A one-dimensional cluster A₆B with contact forces

The real line holds six bosons A of mass 5 and one particle B of mass 1. H = Σpᵢ²/2mᵢ + Σgᵢⱼδ(xᵢ − xⱼ) over 21 pairs (ħ = 1), where g(AA) = 0 and g(AB) = −1. Is A₆B stable, and where is the bottom E of its spectrum?

Decimal bounds, including those on the margin of stability, are rounded outwards (lower ones down, upper ones up). Percentages come from the printed bounds.

A pair of reduced mass μ has the cusp exp(−κ|x|), with κ = −μg: κ(AA) = 0 × 5/2 = 0 and κ(AB) = 1 × 5/6 = 5/6. So AB is bound at −½ × 5/6 × 1 = −5/12.

Hall–Post: the internal kinetic energy is the sum of the pairs' relative ones with weights (mᵢ + mⱼ)/31, and each weight divides that pair's energy. That gives E ≥ −6 × (5/12)/(6/31) = −155/12 ≥ −12.9167.

Barta: E is at least the least Hψ/ψ of any positive ψ. The product ψ of the 21 cusps cancels every δ, and decays in each gap at the rate a = Σκ of the pairs spanning it. With vᵢ = −∂ᵢ ln ψ/mᵢ, the four orderings up to reflection have
ordering | a | v | Hψ/ψ = −Σ½mv² | probability
AAAAAAB | 5/6, 5/3, 5/2, 10/3, 25/6, 5 | −1/6, −1/6, −1/6, −1/6, −1/6, −1/6, 5 | −5/72 − 5/72 − 5/72 − 5/72 − 5/72 − 5/72 − 25/2 = −155/12 | 1/32
AAAAABA | 5/6, 5/3, 5/2, 10/3, 25/6, 5/6 | −1/6, −1/6, −1/6, −1/6, −1/6, 10/3, 1/6 | −5/72 − 5/72 − 5/72 − 5/72 − 5/72 − 50/9 − 5/72 = −215/36 | 3/16
AAAABAA | 5/6, 5/3, 5/2, 10/3, 5/3, 5/6 | −1/6, −1/6, −1/6, −1/6, 5/3, 1/6, 1/6 | −5/72 − 5/72 − 5/72 − 5/72 − 25/18 − 5/72 − 5/72 = −65/36 | 15/32
AAABAAA | 5/6, 5/3, 5/2, 5/2, 5/3, 5/6 | −1/6, −1/6, −1/6, 0, 1/6, 1/6, 1/6 | −5/72 − 5/72 − 5/72 − 5/72 − 5/72 − 5/72 = −5/12 | 5/16
The least value, in AAAAAAB, proves E ≥ −155/12 ≥ −12.9167. The probabilities go as 1/Πa, halved for AAABAAA with no separate mirror image, and averaging gives E ≤ −5/2 = −2.5000.

The v need not be a gradient. Squaring ∂ᵢ + mᵢvᵢ proves E ≥ −max Σ½mv² whenever the separation speeds of two neighbours, before and after their exchange, add up to at least −2g: 0 for AA and 2 for AB. The optimum rounds to this, with v reversed and negated in mirror images.
ordering | v | Σ½mv²
AAAAAAB | −0.1, −0.1, −0.1, −0.1, −0.1, −0.1, 3.06 | 4.8318
AAAAABA | −0.26, −0.26, −0.26, −0.26, −0.26, 2.04, 0.88 | 4.8618
AAAABAA | −0.41, −0.41, −0.41, −0.41, 1.02, 0.72, 0.72 | 4.7932
AAABAAA | −0.57, −0.57, −0.57, 0, 0.57, 0.57, 0.57 | 4.8735
In AAAAAAB, for instance, AA has 2 × 0 = 0 and AB has 3.16 − 1.16 = 2 with AAAAABA. Hence E ≥ −4.8735.

For an upper bound, let the rate in a gap depend freely on the two groups that it separates: a = 2.4 for A–A₅B, 3.4 for B–A₆, 4.1 for A₂–A₄B, 4.7 for AB–A₅, 5.1 for A₃–A₃B and 5.3 for A₂B–A₄.
ordering | probability | v | Σ½mv² | contacts Σga
AAAAAAB | 0.2047 | −0.48, −0.34, −0.2, −0.04, 0.12, 0.26, 3.4 | 6.954 | −3.4
AAAAABA | 0.2900 | −0.48, −0.34, −0.2, −0.04, 0.12, 2.3, 0.48 | 4.226 | −4.7 − 2.4 = −7.1
AAAABAA | 0.3325 | −0.48, −0.34, −0.2, −0.04, 1.2, 0.34, 0.48 | 2.554 | −5.3 − 4.1 = −9.4
AAABAAA | 0.1728 | −0.48, −0.34, −0.2, 0, 0.2, 0.34, 0.48 | 1.930 | −5.1 − 5.1 = −10.2
The unrounded entries give E ≤ −3.8108, and sums of 3, 8 and 24 such functions, which lack in–out correlation between identical particles, give −3.8415, −3.8712 and −3.8896 (0.82 s).

Against E ≤ −3.8896, relative gaps are 232% for Hall–Post, 232% for Barta and 24% for the unrounded v, whose bound is −4.8354 (10 ms). Uncertified, the optimum's multipliers (and the trial state) give probability 0.237 (0.327) to AAAABAA, 0.266 (0.294) to AAAAABA and 0.382 (0.214) to AAAAAAB, the trial state's three likeliest orderings, while ⟨δ⟩ is 0.81 (1.05) for AA and 1.61 (1.29) for AB.

The same bound on the fragments gives thresholds of at least −3.7746 for A + A₅B, at least −2.7829 for A₂ + A₄B, at least −1.8750 for A₃ + A₃B, at least −1.0734 for A₂B + A₄, −5/12 for AB + A₅ and 0 for B + A₆. So A₆B is stable, by at least 0.1150, or about 3.0% of |E|.